Delsarte–Yudin bounds for 22 particles on the sphere S² with the flat-topped repulsion exp(−(r/0.6)⁴)

N = 22 classical particles lie on the unit sphere in ℝ³, and r is the chord between two. The energy E sums exp(−(r/0.6)⁴) over all 231 pairs, and E₀ is its minimum. Particles may coincide.

Bounds are rounded outwards (lower ones down, upper ones up). Gaps and the slack on the trial come from the printed bounds.

Write exp(−(r/0.6)⁴) as f(t), with t = x·y = 1 − r²/2. The zonal polynomials of S² are P₁ = t, P₂ = (3t² − 1)/2, P₃ = (5t³ − 3t)/2, P₄ = (35t⁴ − 30t² + 3)/8, P₅ = (63t⁵ − 70t³ + 15t)/8, … By the addition theorem, each structure factor S_k = 1 + (1/11) Σ_pairs P_k(t) is a sum of squares. For h = Σ c_k P_k,
E = 242 c₀ − 11 h(1) + Σ_pairs (f − h) + 11 Σ_(k≥1) c_k S_k,
so E₀ ≥ 242 c₀ − 11 h(1) if h ≤ f and c₁, c₂, … ≥ 0. Numerically f = 0.0798 + 0.215 P₁ + 0.287 P₂ + 0.281 P₃ + 0.212 P₄ + 0.111 P₅ + 0.0154 P₆ − 0.0481 P₇ − 0.0714 P₈ − 0.0623 P₉ + … The negative P₇ term rules out h = f.

Linear programs find h, and interval arithmetic proves h ≤ f. The dual optimum (uncertified) gives a particle w partners at each contact point t, and its first negative S_k shows the least degree worth trying next. Up to degree 2 nothing beats h = 0 noticeably.
degree | t (w) with w ≥ 0.01 | f(t) | lower bound | next S_k ≤ −0.002 (k ≤ 30) | seconds
3 | −0.603 (10.3), 0.492 (10.7) | <10⁻¹², 0.0003 | 0.04 | S₄ = −6.2 | 0.06
4 | −1 (2.3), −0.339 (10.5), 0.589 (8.2) | <10⁻¹², <10⁻¹², 0.005 | 0.49 | S₅ = −5.8 | 0.1
5 | −0.796 (5.5), −0.089 (9), 0.654 (6.4) | <10⁻¹², <10⁻¹², 0.025 | 1.75 | S₆ = −3.4 | 0.08
7 | −0.957 (1.7), −0.609 (5.8), 0.028 (7.6), 0.664 (5.8), 1 (0.07) | <10⁻¹², <10⁻¹², <10⁻¹², 0.031, 1 | 2.738 | S₁₀ = −2.9 | 0.05
10 | −1 (1), −0.724 (3.6), −0.509 (3.1), 0.033 (7.4), 0.664 (5.8), 1 (0.07) | <10⁻¹², <10⁻¹², <10⁻¹², <10⁻¹², 0.031, 1 | 2.750 | S₁₁ = −2.0 | 0.08
14 | −0.997 (1.1), −0.66 (5.8), −0.119 (3), 0.068 (5.1), 0.662 (5.8), 1 (0.08) | <10⁻¹², <10⁻¹², <10⁻¹², 2×10⁻¹², 0.029, 1 | 2.771 | S₁₅ = −0.029 | 0.09
30 | −0.998 (1.1), …, −0.106 (3.1), 0.071 (4.9), 0.662 (5.8), 1 (0.08) | <10⁻¹², …, <10⁻¹², 3×10⁻¹², 0.029, 1 | 2.772 | – | 0.1

The best of 300 descents has, numerically, the point group Td, 3 kinds of site (12 + 6 + 4) and the Delaunay coordinations 5 (×12), 6 (×10), with t from −1 to 0.721. Its S_k start 0, 0, 0.0073, 0.0025, 0, 0.00091, 0.41, 3.7, 2.9. Its verified energy gives 2.772 ≤ E₀ ≤ 3.321. Relative to the upper bound, the gap is 99% at degree 3, 85% at 4, 47% at 5, 18% at 7, 17% at 10, 17% at 14 and 17% at 30.

A short certificate is exactly
h = 0.05669 + 0.1576 P₁ + 0.2191 P₂ + 0.2242 P₃ + 0.1786 P₄ + 0.1084 P₅ + 0.0455 P₆ + 0.0099 P₇,
with h ≤ f proved on 17 subintervals. It has h(1) = 0.99999 against f(1) = 1, so E₀ ≥ 2.719. Its slack on the trial is 0.602. From unrounded values, the S_k supply 11.3% of that, including S₃ (3.0%) and S₇ (7.4%). The table shares out the rest, assigning the trial's pairs to the nearest local minimum of f − h.
t | P₁, P₂, P₃, P₄, P₅, P₆, P₇ | f | h | pairs | share of slack
−0.955 | −0.955, 0.868, −0.745, 0.594, −0.425, 0.249, −0.078 | <10⁻¹² | −0.00007 | 21 | 0.5%
−0.609 | −0.609, 0.056, 0.349, −0.414, 0.175, 0.15, −0.319 | <10⁻¹² | −0.00008 | 66 | 3.2%
0.028 | 0.028, −0.499, −0.042, 0.372, 0.052, −0.307, −0.061 | <10⁻¹² | −0.00006 | 84 | 19.1%
0.664 | 0.664, 0.161, −0.264, −0.428, −0.3, −0.009, 0.246 | 0.03067 | 0.03055 | 60 | 65.9%
1 | 1, 1, 1, 1, 1, 1, 1 | 1.00000 | 0.99999 | 0 | 0%

The same h gives E₀ ≥ 0.028345N² − 0.499995N for every N.
N | lower | trial's sites × occupancy | upper
20 | 1.338 | 20×1 | 1.750
21 | 2.000 | 21×1 | 2.511
22 | 2.719 | 22×1 | 3.321
23 | 3.49 | 1×2 + 21×1 | 4.51
24 | 4.32 | 1×2 + 22×1 | 5.67